Two bosons and an impurity in a one-dimensional trap

Two identical bosons A of mass 1 and an atom B of mass 1 move on a continuous line, each in a harmonic trap with ħ = ω = 1. Pairs repel by gδ(x − x′), with g(AA) = 10 and g(AB) = 1. E is the second level of even parity of the internal motion, without the centre of mass's ½.

Bounds are rounded outwards (lower ones down, upper ones up). Gaps come from the printed numbers.

In mass-scaled coordinates this is a plane oscillator, where a pair of reduced mass μ makes a δ line of strength γ = g√μ: 10√(1/2) = 7.0711 for AA and 1√(1/2) = 0.70711 for AB. Each ordering fills a wedge of angle φ, with cos²φ = (1/2) × (1/2)/1² = 1/4 (60.00°) for AAB and cos²φ = (1/2) × (1/2)/1² = 1/4 (60.00°) for ABA. Free levels are 1, 3, 3, 5, 5, 5, 7, 7, …, and hard cores on all three pairs give 1 + 180°/60.00° in ABA, so 3 ≤ E ≤ 4.

In the free states with (2, 0) and (0, 2) quanta along and across AA, √π V = 7.0711 × [[1, 0], [0, 1/2]] + 2 × 0.70711 × [[11/32, 9/32], [9/32, 19/32]] ≈ [[7.557, 0.398], [0.398, 4.375]], with eigenvalues 4.326 and 7.606, so first order estimates 3 + 4.326/√π = 5.441, beyond even the hard-core value.

Weinstein weakens each line by letting it act on only n Hermite modes. With G their free resolvent, each negative eigenvalue of 1/γ + G(ε) is a level lifted above ε. Take ε = 3.18 and the mode exp(−x²/2), which leaves 2.68 for the motion across. On one line G = Γ(−1.09)/2Γ(−0.59) = −1.4747. Between lines √π G = Σⱼ C(2j, j) 4⁻ʲ cos²ʲφ/(2j + 1 − ε):
AA and AB: −1/2.18 − (1/8)/0.18 + (3/128)/1.82 + (5/1024)/3.82 + 0.00107/5.82 + …, so the whole series gives G = −0.6425
AB and the other AB: −1/2.18 − (1/8)/0.18 + (3/128)/1.82 + (5/1024)/3.82 + 0.00107/5.82 + …, so G = −0.6425.
On AA and the normalized sum of the AB modes (whose coupling to AA gains √2), 1/γ + G = [[0.1414 − 1.4747, −0.9086], [−0.9086, 1.4142 − 1.4747 − 0.6425]], with eigenvalues −1.98 and −0.056. Of three free levels under 3.18, one can stay, so E ≥ 3.18. At 3.23, [[−0.982, −0.780], [−0.780, −0.261]] lifts one of three, too few.

Rayleigh–Ritz with polynomials in each wedge's polar coordinates gives upper bounds. Gaps are relative to the shift from 3, about 0.833.
n | trial functions | lower | upper | gap | time
1 | hard cores | 3.18 | 4.00 | 98% | 40 ms
2 | 15 | 3.832 | 3.903 | 8.5% | 40 ms
4 | 45 | 3.833228 | 3.833311 | 0.010% | 50 ms
8 | 91 | 3.833286 | 3.833303 | 0.0020% | 60 ms
16 | 191 | 3.8332976 | 3.8333021 | 0.00054% | 0.12 s
32 | 305 | 3.8333006 | 3.8333021 | 0.00018% | 0.30 s
So 3.8333006 ≤ E ≤ 3.8333021. Eight modes give 3.136 without AA (whose trial ⟨V⟩ is 0.151) and 3.777 without AB (whose trial ⟨V⟩ is 0.006).

The same methods enclose the other low levels of this symmetry.
level | free | bounds (lower at n = 8) | all cores hard
lowest | 1 | [2.3713, 2.3725] | 1 + 180°/60.00° ≈ 4.000 in AAB
third | 3 | [4.2650, 4.2680] | 3 + 180°/60.00° ≈ 6.000 in AAB
fourth | 5 | [5.794754, 5.794825] | 3 + 180°/60.00° ≈ 6.000 in ABA
fifth | 5 | [6.019962, 6.019991] | 1 + 360°/60.00° ≈ 7.000 in AAB
sixth | 5 | [6.1886, 6.1942] | 5 + 180°/60.00° ≈ 8.000 in AAB

Scaling all couplings:
g(AA), g(AB) | lower at n = 16 | upper
1, 0.1 | 3.2271004 | 3.2271059
5, 0.5 | 3.688752 | 3.688772
20, 2 | 3.9142500 | 3.9142509
100, 10 | 3.9825255 | 3.9825256